Ising chain, with J₁, J₂, J₃, K and h

An infinite chain has spins σ = ±1. The energy is the sum over i of w = J₁σᵢ₋₁σᵢ + J₂σᵢ₋₂σᵢ + J₃σᵢ₋₃σᵢ + Kσᵢ₋₄σᵢ₋₂σᵢ − hσᵢ. Bound the least energy per site, E₀, over all sequences, for (J₁, J₂, J₃, K, h) = (−1, 1, 2, −2, 2) and (2, 3, 1, 1, 5).

A sequence is a walk v → v′ on 16 states, the last four symbols, and w(x) is the cost of appending x. For any function u, u(v′) − u(v) telescopes, so E₀ ≥ min [w + u(v′) − u(v)] over all steps. Any cycle's mean cost is an upper bound, and the best u reaches the minimum mean cycle.

For (−1, 1, 2, −2, 2), no step is cheaper than appending + to −−−+, so E₀ ≥ −1 − 1 − 2 − 2 − 2 = −8. Let fₖ(v) = min [w + fₖ₋₁(v′)], with f₀ = 0, be the least cost of k steps from v.

v | w(+) | w(−) | f₁ | f₂ | f₃ | f₄
++++ | −2 | 2 | −2 | −4 | −6 | −8
+++− | 0 | 0 | 0 | −2 | −6 | −12
++−+ | 0 | 0 | 0 | −6 | −8 | −14
++−− | 2 | −2 | −2 | −4 | −12 | −14
+−++ | −6 | 6 | −6 | −8 | −8 | −10
+−+− | −4 | 4 | −4 | −8 | −14 | −16
+−−+ | −4 | 4 | −4 | −6 | −8 | −8
+−−− | −2 | 2 | −2 | −10 | −12 | −14
−+++ | 2 | −2 | −2 | −2 | −4 | −8
−++− | 4 | −4 | −4 | −6 | −8 | −16
−+−+ | −4 | 4 | −4 | −10 | −12 | −12
−+−− | −2 | 2 | −2 | −6 | −8 | −10
−−++ | −2 | 2 | −2 | −4 | −4 | −6
−−+− | 0 | 0 | 0 | −4 | −10 | −12
−−−+ | −8 | 8 | −8 | −10 | −12 | −12
−−−− | −6 | 6 | −6 | −14 | −16 | −18

Cutting the walk into free pieces of k steps gives E₀ ≥ min fₖ/k = −8, −7, −16/3, −9/2. Karp's algorithm finds the cycle (++−−−), which gives E₀ ≤ −14/5, leaving gaps of 59%, 48%, 29%, 19%. Gaps are relative to the full range of the energy per site, from the minimum to the maximum mean cycle, 44/5. Take u = min [fₖ + (14/5)k] over k = 0 to 4. Then no excess Δ = w + u(v′) − u(v) + 14/5 is negative:

v | u | Δ(+) | Δ(−)
++++ | 0 | 4/5 | 4
+++− | −4/5 | 4/5 | 0
++−+ | −14/5 | 12/5 | 0
++−− | −18/5 | 36/5 | 0
+−++ | −16/5 | 0 | 36/5
+−+− | −28/5 | 0 | 12
+−−+ | −6/5 | 0 | 32/5
+−−− | −22/5 | 0 | 4/5
−+++ | 0 | 24/5 | 0
−++− | −24/5 | 44/5 | 0
−+−+ | −22/5 | 0 | 28/5
−+−− | −2/5 | 0 | 4/5
−−++ | 0 | 4/5 | 0
−−+− | −8/5 | 0 | 4
−−−+ | −26/5 | 0 | 72/5
−−−− | −42/5 | 0 | 44/5

Δ vanishes along +−−− → −−−+ → −−++ → −++− → ++−− → +−−−, which repeats (++−−−), so E₀ = (J₁ − 3J₂ − 3J₃ + 3K + h)/5 = −14/5. No other cycle ties. A cheapest fault, …(++−−−) +++−−− (++−−−)…, pays 4/5 on −−++ → −+++. Now vary h ≥ 0 alone. As E₀ is concave, certificates at the crossings and limits (not shown) prove the whole table.

a ground state | E₀ | range
(++−−−−) | (h − 10)/3 | 0 ≤ h ≤ 1
(++−−−) | (h − 16)/5 | 1 ≤ h ≤ 9/4
(+++−+−) | (−6 − h)/3 | 9/4 ≤ h ≤ 3
(+) | −h | h ≥ 3

For (2, 3, 1, 1, 5), no step is cheaper than appending + to +−−−, so E₀ ≥ −2 − 3 − 1 − 1 − 5 = −12.

v | w(+) | w(−) | f₁ | f₂ | f₃ | f₄
++++ | 2 | −2 | −2 | −4 | −10 | −18
+++− | −2 | 2 | −2 | −8 | −16 | −18
++−+ | −6 | 6 | −6 | −6 | −10 | −16
++−− | −10 | 10 | −10 | −18 | −20 | −20
+−++ | 0 | 0 | 0 | −4 | −10 | −14
+−+− | −4 | 4 | −4 | −8 | −12 | −14
+−−+ | −8 | 8 | −8 | −10 | −10 | −16
+−−− | −12 | 12 | −12 | −18 | −20 | −20
−+++ | 0 | 0 | 0 | −2 | −8 | −16
−++− | −4 | 4 | −4 | −10 | −14 | −16
−+−+ | −4 | 4 | −4 | −4 | −8 | −14
−+−− | −8 | 8 | −8 | −16 | −18 | −18
−−++ | −2 | 2 | −2 | −2 | −8 | −12
−−+− | −6 | 6 | −6 | −10 | −10 | −14
−−−+ | −6 | 6 | −6 | −8 | −8 | −14
−−−− | −10 | 10 | −10 | −16 | −18 | −18

So E₀ ≥ min fₖ/k = −12, −9, −20/3, −5. Karp's algorithm finds the cycle (+++−−), which gives E₀ ≤ −18/5, leaving gaps of 62%, 40%, 23%, 10%. Gaps are relative to the full range, 68/5. Take u = min [fₖ + (18/5)k] over k = 0 to 4. Then no excess Δ = w + u(v′) − u(v) + 18/5 is negative:

v | u | Δ(+) | Δ(−)
++++ | −18/5 | 28/5 | 0
+++− | −26/5 | 22/5 | 0
++−+ | −12/5 | 0 | 54/5
++−− | −54/5 | 0 | 68/5
+−++ | 0 | 2 | 2/5
+−+− | −6/5 | 2/5 | 0
+−−+ | −22/5 | 0 | 66/5
+−−− | −54/5 | 0 | 88/5
−+++ | −8/5 | 8/5 | 0
−++− | −16/5 | 2/5 | 0
−+−+ | −2/5 | 0 | 34/5
−+−− | −44/5 | 0 | 48/5
−−++ | 0 | 0 | 12/5
−−+− | −14/5 | 0 | 18/5
−−−+ | −12/5 | 0 | 46/5
−−−− | −44/5 | 0 | 68/5

Δ vanishes along ++−− → +−−+ → −−++ → −+++ → +++− → ++−−, which repeats (+++−−), so E₀ = (J₁ − 3J₂ − 3J₃ − 3K − h)/5 = −18/5. No other cycle ties. A cheapest fault, …(+++−−) ++++−− (+++−−)…, pays 8/5 on −+++ → ++++. Now vary h ≥ 0 alone.

a ground state | E₀ | range
(++−−) | −3 | 0 ≤ h ≤ 2
(+++−−) | (−13 − h)/5 | 2 ≤ h ≤ 7
(++−) | (−5 − h)/3 | 7 ≤ h ≤ 10
(++++−) | (5 − 3h)/5 | 10 ≤ h ≤ 15
(+) | 7 − h | h ≥ 15